Bounds on ground-state correlations in the extended Hubbard model on the zigzag ladder at n = 3/2

Spin-½ electrons move on an infinite one-dimensional lattice. The bonds are of two types:
  α (first neighbours): j–(j+1)
  β (second neighbours): j–(j+2)
Each site has four bonds.

  H = Σ_bonds [−t T_ij + V n_i n_j] + Σ_sites U d_i,

with T_ij = Σ_σ (c†_iσ c_jσ + h.c.), n_i = n_i↑ + n_i↓ and d_i = n_i↑ n_i↓. Here t = 1, V = −0.5 and U = 4. There are n = 3/2 electrons per site, and e is the ground-state energy per site. What can be proved about ⟨d_0⟩ and ⟨n_0 n_2⟩ and about other local means, in any ground state averaged over the translations and point symmetries of H?

Bounds and proved ranges are rounded outwards (lower ends down, upper ends up), and a tiny safety margin can shift even round values. Percentages and ratios come from the printed numbers.

Averaging also over spin rotations changes none of the means bounded here. The state's expectation values (moments) have the given density, and obey four more kinds of constraint. Minimizing and maximizing a mean over all symmetric moments that do so is a semidefinite program, whose dual certifies the range.

Positivity: ⟨O†O⟩ ≥ 0 for every O on one bond, and for all linear combinations of the following. Operators are taken from windows: those of radius 0 and 1, counted in bonds, around the sites 0 1 2 3 hold 4 and 8 sites. The largest supplies c_i; b_i. That of radius 0 supplies S_i; {n_i, n_i²}; c_i c_i; c†_i c_j; c_i c_j; ñ_i c_j; S_i c_j; c†_i c_j c_j; S_i S_j; c†_i c_j c_k; S_i c_l. Here a pair i, j is a bond; a triple i, j, k is any three connected sites; l is two bonds from i; ñ_i = n_i − 1; b_iσ = (2n_i,−σ − 1)c_iσ; S is the spin. Adjoints and all spin components are included. Positivity is also imposed for all O on the sites 0 1 2, 0 1 3 and 0 2 4. These involve 362 moments and give e ≥ −1.1852.

Energy: a ground state lies below every trial state. Uncorrelated sites, filled at random so as to minimize just the on-site terms, have energy −0.25. A Hartree–Fock state (local spins up to 0.25, a net spin of 0.25 per site) gives e ≤ −1.0048. Matrix-product states of bond dimension 16, 40 and 100 give e ≤ −1.0784, −1.0970 and −1.1030. So the moments' energy is held below −1.1030.

Stationarity: ⟨[H, O]⟩ = 0 for every number-conserving O. A search among O of low degree gave two independent equations with no new moments, raising the bound to −1.1851.

Stability: the state is a ground state of H − μN for some chemical potential μ, so ⟨O†[H − μN, O]⟩ ≥ 0. This is imposed for linear combinations of one-site operators from the window of radius 0. Since μ is unknown, they have to conserve N. For Hermitian O it is the sum rule ⟨[O, [H, O]]⟩ ≥ 0, and with X_ij = Σ_σ (c†_iσ c_jσ + h.c.) n_i,−σ:
  O = d_0 gives 2⟨X_01⟩ + 2⟨X_02⟩ ≥ 0;
  O = n_0 gives 2⟨T_01⟩ + 2⟨T_02⟩ ≥ 0.

The table has the proved ranges as constraints are added, and then as some are weakened again.
constraints | ⟨d_0⟩ | ⟨n_0 n_2⟩ | seconds
single bonds and energy | 0.499 to 0.688 | 1.999 to 2.765 | <0.1
positivity and energy | 0.499 to 0.560 | 2.095 to 2.376 | 2
+ stationarity | 0.499 to 0.554 | 2.098 to 2.371 | 2
+ stability | 0.499 to 0.554 | 2.098 to 2.371 | 2
all four, with the mean-field ceiling −1.0048 | 0.499 to 0.581 | 2.064 to 2.457 | 2
no energy ceiling | 0.499 to 0.751 | 1.999 to 3.001 | 1
no energy ceiling and no stability | 0.499 to 0.751 | 1.999 to 3.001 | 1
For ⟨d_0⟩, stationarity narrows the range by 10%. With no ceiling it is 4.6 times as wide. For ⟨n_0 n_2⟩, stationarity narrows the range by 2.8%. With no ceiling it is 3.7 times as wide.

With all constraints, and P_ij = c†_i↑ c†_i↓ c_j↓ c_j↑ + h.c., the proved ranges are these, beside uncertified values.
mean | bonds apart | proved range | best trial state | mean field
⟨d_0⟩ | 0 | 0.499 to 0.554 | 0.519 | 0.500
⟨T_02⟩ | 1 | 0.428 to 0.905 | 0.674 | 0.467
⟨T_01⟩ | 1 | 0.060 to 0.476 | 0.279 | 0.329
⟨T_03⟩ | 2 | −0.922 to −0.076 | −0.522 | −0.270
⟨S_0·S_2⟩ | 1 | −0.186 to 0.048 | −0.060 | 0.049
⟨S_0·S_1⟩ | 1 | −0.117 to 0.061 | 0.004 | 0.056
⟨S_0·S_3⟩ | 2 | −0.241 to 0.062 | −0.052 | 0.058
⟨n_0 n_2⟩ | 1 | 2.098 to 2.371 | 2.202 | 2.196
⟨n_0 n_1⟩ | 1 | 2.151 to 2.404 | 2.247 | 2.223
⟨n_0 n_3⟩ | 2 | 2.068 to 2.430 | 2.222 | 2.232
⟨P_01⟩ | 1 | −0.045 to 0.048 | 0.002 | 0.000
⟨P_02⟩ | 1 | −0.023 to 0.070 | 0.020 | 0.000
⟨P_03⟩ | 2 | −0.054 to 0.089 | 0.011 | 0.000

The sign of the spin correlation is left open for ⟨S_0·S_2⟩, ⟨S_0·S_1⟩ and ⟨S_0·S_3⟩. The ranges exclude the mean-field value of ⟨S_0·S_2⟩. The energy itself is known to 9.6% of the 0.8530 gained over the uncorrelated sites: −1.1851 ≤ e ≤ −1.1030.